The monomer–dimer gas on the pyrochlore lattice with two types of bond

The infinite pyrochlore lattice has sites A, B, C and D in each cell (r₁,r₂,r₃). With a bare letter meaning cell 0, the bonds of type 1 are the translates of A–C, A–C(0,−1,0), A–D, A–D(0,0,−1), B–C, B–C(1,−1,0), B–D and B–D(1,0,−1); those of type 2 are the translates of A–B, A–B(−1,0,0), C–D and C–D(0,1,−1). Dimers cover bonds, no two sharing a site, with activity z on type 1 and 2z on type 2, where z = 2. Bound the pressure p = lim (ln Z)/N per site.

Bounds are rounded outwards (lower ones down, upper ones up). Gaps and percentages come from the printed numbers.

By Heilmann–Lieb the matching polynomial's roots are real, with squares x ≤ 4×7 = 28, as a path continues along bonds of total weight at most 7. So p is the mean of g(x) = ½ ln(1 + 2x), whose derivatives alternate in sign. By Godsil, ⟨xᵏ⟩ counts closed walks of length 2k on the tree of self-avoiding paths, each outward step weighted by its activity over z.

From any site, the paths of 1, 2, … steps weigh 8, 52, 316, 1896, 11472, and the closed walks of 2, 4, … steps 8, 8² + 4×7 + 2×2×6 = 116, 8³ + 2×8×52 + 4×7² + 2×2×6² + 316 = 2000, then 37480 and 738048.
With eight rings of 3 bonds per cell, of total weight 16, the mean first departs from that on the tree of all non-reversing paths at k = 3: 2024 − 6×16/4 = 2000.

For k = 0, 1, …, the moments mₖ = ⟨xᵏ⟩ begin 1, 8, 116, 2000, 37480, 738048, 15022976, 313174800. The means of (28 − x)xᵏ begin 20, 108, 1248, 18520, 311392, 5642368.

A Gauss, Radau or Lobatto rule replaces the spectrum by a few weighted nodes with the same moments up to order K, fixing none, one or both ends of x's range as nodes. The others are the roots of a polynomial that is orthogonal under the weight which vanishes at those ends. The rule integrates a Hermite interpolant of g, whose remainder has one sign, so rules with a node at 0 give lower bounds and the others upper bounds.
K = 1: Lobatto gives (5/7) g(0) + (2/7) g(28), so p ≥ 0.577.
   Gauss gives g(8), so p ≤ 1.417.
K = 2: Radau gives (13/29) g(0) + (16/29) g(29/2), so p ≥ 0.938.
   Radau gives (100/113) g(27/5) + (13/113) g(28) ≈ 1.092 + 0.233, so p ≤ 1.325.
K = 3: Lobatto gives (277/728) g(0) + 0.5683 g(104/9) + (53/1036) g(28) ≈ 0 + 0.904 + 0.103, so p ≥ 1.007.
   Gauss, from the roots of 13x² − 268x + 636, gives 0.6524 g(2.736) + 0.3476 g(17.88) ≈ 0.6092 + 0.6264, so p ≤ 1.236.
K = 4: Radau, from the roots of 3x² − 80x + 410, gives (59/205) g(0) + 0.472752 g((40 − √370)/3) + 0.239443 g((40 + √370)/3) ≈ 0 + 0.6376 + 0.4431, so p ≥ 1.080.
   Radau, from the roots of 831x² − 14726x + 27666, gives 0.5856 g(2.136) + 0.39095 g(15.585) + 0.02344 g(28) ≈ 0.4868 + 0.6785 + 0.0474, so p ≤ 1.213.
K = 5: Lobatto, from the roots of 13833x² − 328668x + 1425838, gives 0.2576 g(0) + 0.4465 g(5.711) + 0.28485 g(18.049) + 0.01103 g(28) ≈ 0 + 0.5625 + 0.5147 + 0.0223, so p ≥ 1.099.
   Gauss, from the roots of 3127x³ − 102748x² + 826498x − 947216, gives 0.4739 g(1.370) + 0.3532 g(10.58) + 0.1729 g(20.91) ≈ 0.313 + 0.547 + 0.325, so p ≤ 1.185.
K = 6: Radau, from the roots of 118402x³ − 4610629x² + 50498508x − 134284486, gives 0.2109 g(0) + 0.3829 g(3.922) + 0.2766 g(13.34) + 0.1296 g(21.68) ≈ 0 + 0.417 + 0.459 + 0.246, so p ≥ 1.122.
   Radau, from the roots of 1285525x³ − 38476471x² + 273080916x − 264101306, gives 0.43541 g(1.1447) + 0.34578 g(9.1318) + 0.21360 g(19.654) + 0.0052103 g(28) ≈ 0.259 + 0.511 + 0.395 + 0.011, so p ≤ 1.176.

Gaps are relative to the last row's midpoint, p ≈ 1.15, and K = 9 is skipped.
K | p ≥ | p ≤ | gap/p
6 | 1.122 | 1.176 | 4.7%
7 | 1.128 | 1.165 | 3.2%
8 | 1.137 | 1.162 | 2.2%
10 | 1.143 | 1.155 | 1.0%
11 | 1.1447 | 1.1524 | 0.67%
These rules and 11 exact moments took 1 s. The Mayer series begins 8 − 116 + 8000/3 − 74960 ≈ −72401, with growing terms. Over a range of z, K = 8 gives:
z | p ≥ | p ≤
1/2 | 0.6520 | 0.6539
1 | 0.8826 | 0.8908
2 | 1.137 | 1.162
4 | 1.407 | 1.460
8 | 1.686 | 1.778
20 | 2.062 | 2.217

The covered share of the sites is ρ = ⟨zx/(1 + zx)⟩. Its derivatives in x alternate too, and the rules without the top node are Padé approximants. These are the first few.
ρ ≤ 8z/(1 + 8z) ≤ 0.9412
ρ ≥ 16z/(2 + 29z) ≥ 0.5333
ρ ≤ (104z + 636z²)/(13 + 268z + 636z²) ≤ 0.8898
ρ ≥ (24z + 292z²)/(3 + 80z + 410z²) ≥ 0.6744
ρ ≤ (25016z + 459252z² + 947216z³)/(3127 + 102748z + 826498z² + 947216z³) ≤ 0.8533
K = 11 gives 0.778 ≤ ρ ≤ 0.806. The Bethe approximation, which ignores rings, gives p ≈ 1.1529, and that lies 0.043% of p above the upper bound.